Relaxation rate of the Fredrickson–Andersen chain with a softened constraint

In equilibrium the sites of an infinite chain independently hold 0 or 1, with probabilities 1/9 and 8/9. Site i is redrawn at rate 1 if at least one of the sets {i − 1} and {i + 1} holds only 1's, and at rate 1/4 otherwise. Bound the generator's gap Δ.

All bounds are rounded outwards (lower ones down, upper ones up). The percentage width comes from the printed bounds, as does the percentage after “at least”, which is rounded down.

Minus the generator is H = Σhᵢ, where hᵢ = g(1 − average over site i), and the rate g depends on the context, which is written with a dot for that site. Comparison with independent sites gives Δ ≥ 1/4.

On 2 free sites (in parentheses) between fixed ones, the nonzero blocks of H are
0(00,01,10,11)0: [[16,−8,−8,0], [−1,33,0,−32], [−1,0,33,−32], [0,−4,−4,8]]/36, characteristic polynomial x(12x − 11)(12x² − 19x + 6), eigenvalues 0, (19 − √73)/24, 11/12, (19 + √73)/24
0(00,01,10,11)1 (and 1 more with this spectrum): [[40,−32,−8,0], [−4,36,0,−32], [−1,0,33,−32], [0,−4,−4,8]]/36, characteristic polynomial x(x − 1)(12x² − 27x + 14), eigenvalues 0, (27 − √57)/24, 1, (27 + √57)/24
1(00,01,10,11)1: [[16,−8,−8,0], [−1,9,0,−8], [−1,0,9,−8], [0,−1,−1,2]]/9, eigenvalues 0, 1 (×2), 2

On 3 free sites, the slowest blocks of H are
0(000,001,010,011,100,101,110,111)0: [[24,−8,−8,0,−8,0,0,0], [−1,41,0,−32,0,−8,0,0], [−1,0,65,−32,0,0,−32,0], [0,−4,−4,40,0,0,0,−32], [−1,0,0,0,41,−8,−32,0], [0,−1,0,0,−1,34,0,−32], [0,0,−4,0,−4,0,40,−32], [0,0,0,−4,0,−4,−4,12]]/36, eigenvalues 0, 0.624, (27 − √57)/24, 0.879, 1.01, …
0(000,001,010,011,100,101,110,111)1 (and 1 more with this spectrum): [[48,−32,−8,0,−8,0,0,0], [−4,44,0,−32,0,−8,0,0], [−1,0,65,−32,0,0,−32,0], [0,−4,−4,40,0,0,0,−32], [−1,0,0,0,65,−32,−32,0], [0,−1,0,0,−4,37,0,−32], [0,0,−4,0,−4,0,40,−32], [0,0,0,−4,0,−4,−4,12]]/36, eigenvalues 0, 0.780, 0.978, 1, 1.27, …

A short certificate, checked exactly, is M = {h₁,h₂} + ΣᵢΣ_P aᵢ(P) g(P) Pᵢ ≥ 0, where h = Σg(P) P, with one projector P for each context:
context | g | a₁, a₂ | g − Σa
0·0 | 1/4 | −0.2, −0.17 | 0.62
0·1 | 1 | 0.6, −0.22 | 0.62
1·0 | 1 | −0.2, 0.58 | 0.62
1·1 | 1 | 0.2, 0.18 | 0.62
The anticommutators have total weight 1 at distance 1, as in H², and farther terms commute and have products ≥ 0. So the translates of M add up to at most H² − 0.62H, and Δ ≥ 0.62.

Upper bounds. A test function Σₓe^(ikx)uₓ gives Δ ≤ f/S, its Dirichlet form over its variance, per site. Below, [w] is 1 where the string w occurs and 0 elsewhere. For u = [101] at k = π, f sums probability × rate × |change|² over one direction of each move that contributes: 00(1→0)01 64/59049 × 1/36 × 1; 10(1→0)00 64/59049 × 1/36 × 1; 10(1→0)01 512/59049 × 1/36 × 4; 10(1→0)1 512/6561 × 1/9 × 1; 1(1→0)01 512/6561 × 1/9 × 1; 1(1→0)1 512/729 × 1/9 × 1. S is the Fourier sum of the covariances at all distances, and both come from unrounded values. The best few distinct bounds from each length of string, with k the best multiple of π/2 or π/3 for each u:
u | mean | covariance at distance 0, 1, … | k | S | f | Δ ≤
[0] | 1/9 | 8/81 | 0 | 8/81 | 214/2187 | 107/108
[01] | 8/81 | 584/6561, −64/6561 | π | 712/6561 | 770/6561 | 385/356
[11] | 64/81 | 1088/6561, 512/6561 | 0 | 704/2187 | 2176/6561 | 34/33
[101] | 64/729 | 0.0801, −0.00771, 0.000963 | π | 0.0974 | 0.0964 | 0.990
[111] | 512/729 | 0.209, 0.131, 0.0617 | 0 | 315904/531441 | 337408/531441 | 659/617
[1111] | 4096/6561 | 0.235, 0.165, 0.104, 0.0487 | 0 | 0.869 | 0.964 | 1.11
[11111] | 0.555 | 0.247, 0.185, 0.131, 0.0818, … | 0 | 1.12 | 1.29 | 1.16
[111111] | 0.493 | 0.250, 0.195, 0.146, 0.103, … | 0 | 1.33 | 1.59 | 1.20
Optimizing u on 2, 3, 7, 9 sites (2, 4, 64, 256 parameters, 0.5 s) gives Δ ≤ 0.987, 0.9766, 0.974893, 0.974893 at k = 0.

Lower bounds. Let εₘ be the least nonzero level of m consecutive terms with the worst fixed boundary. Terms more than 1 apart commute, so their products are ≥ 0, and ‖h‖ ≤ 1. Squaring the block and adding its translates, as Knabe did, then gives Δ ≥ (mεₘ − 1)/(m − 1). Gosset and Mozgunov's weights j(m + 1 − j) on the terms give (28/27)(ε₆ − 3/28) at m = 6. More flexibly, a semidefinite program makes Σᵢⱼhᵢhⱼ/(m − |i − j|) − γΣhᵢ/m + Y⊗1 − 1⊗Y ≥ 0 on the block, where Y acts on the excited states of m − 1 terms, within each class of strings that they connect. Over all translates Y cancels and only distant products are missing, so H² ≥ γH and Δ ≥ γ.
m | largest matrix | εₘ ≥ | that boundary | Knabe | Gosset–Mozgunov | unknowns in Y | γ | seconds
2 | 4 | 0.4356 | 0…0 | none | none | 4 | 0.626 | 0.02
3 | 8 | 0.6241 | 0…0 | 0.436 | 0.450 | 24 | 0.962 | 0.02
4 | 16 | 0.7555 | 0…0 | 0.674 | 0.661 | 112 | 0.97457 | 0.04
5 | 32 | 0.7744 | 0…0 | 0.718 | 0.690 | 480 | 0.974876 | 0.1
6 | 64 | 0.7756 | 0…0 | 0.730 | 0.693 | – | not run | 0.01
7 | 128 | 0.7757 | 0…0 | 0.738 | 0.692 | – | not run | 0.03
8 | 256 | 0.7757 | 0…0 | 0.743 | 0.690 | – | not run | 0.1

What mattered at m = 5. Each version of that inequality is limited by a worst block state (uncertified), whose products at distance 0, 1, … add up to about the best γ, in units of its energy. With Y = 0 it has 37, 12, 2, 12, 37% of its energy on successive terms, whereas Y forces equal shares.
version | % of its energy in the leading contexts | products by distance | γ
Y = 0 | 0·1: 40, 1·0: 40, 0·0: 20, 1·1: <1 | 0.849, −0.099, 0.015, 0.001, ≈0 | 0.765
no products beyond distance 1 | 0·0: 90, 0·1: 5, 1·0: 5, the rest: <1 | 0.320, 0.309 | 0.628
full | 1·1: 66, 0·1: 16, 1·0: 16, 0·0: 2 | 0.981, −0.026, 0.018, 0.002, 0.0002 | 0.974876

So 0.974876 ≤ Δ ≤ 0.974893, a width of 0.0017% of the upper bound. The level ε₈ ≤ 0.7758, with 34, 14, 2, <1, <1, 2, 14, 34% of its energy on successive terms, lies at least 20% below Δ: the ends put it inside the bulk gap.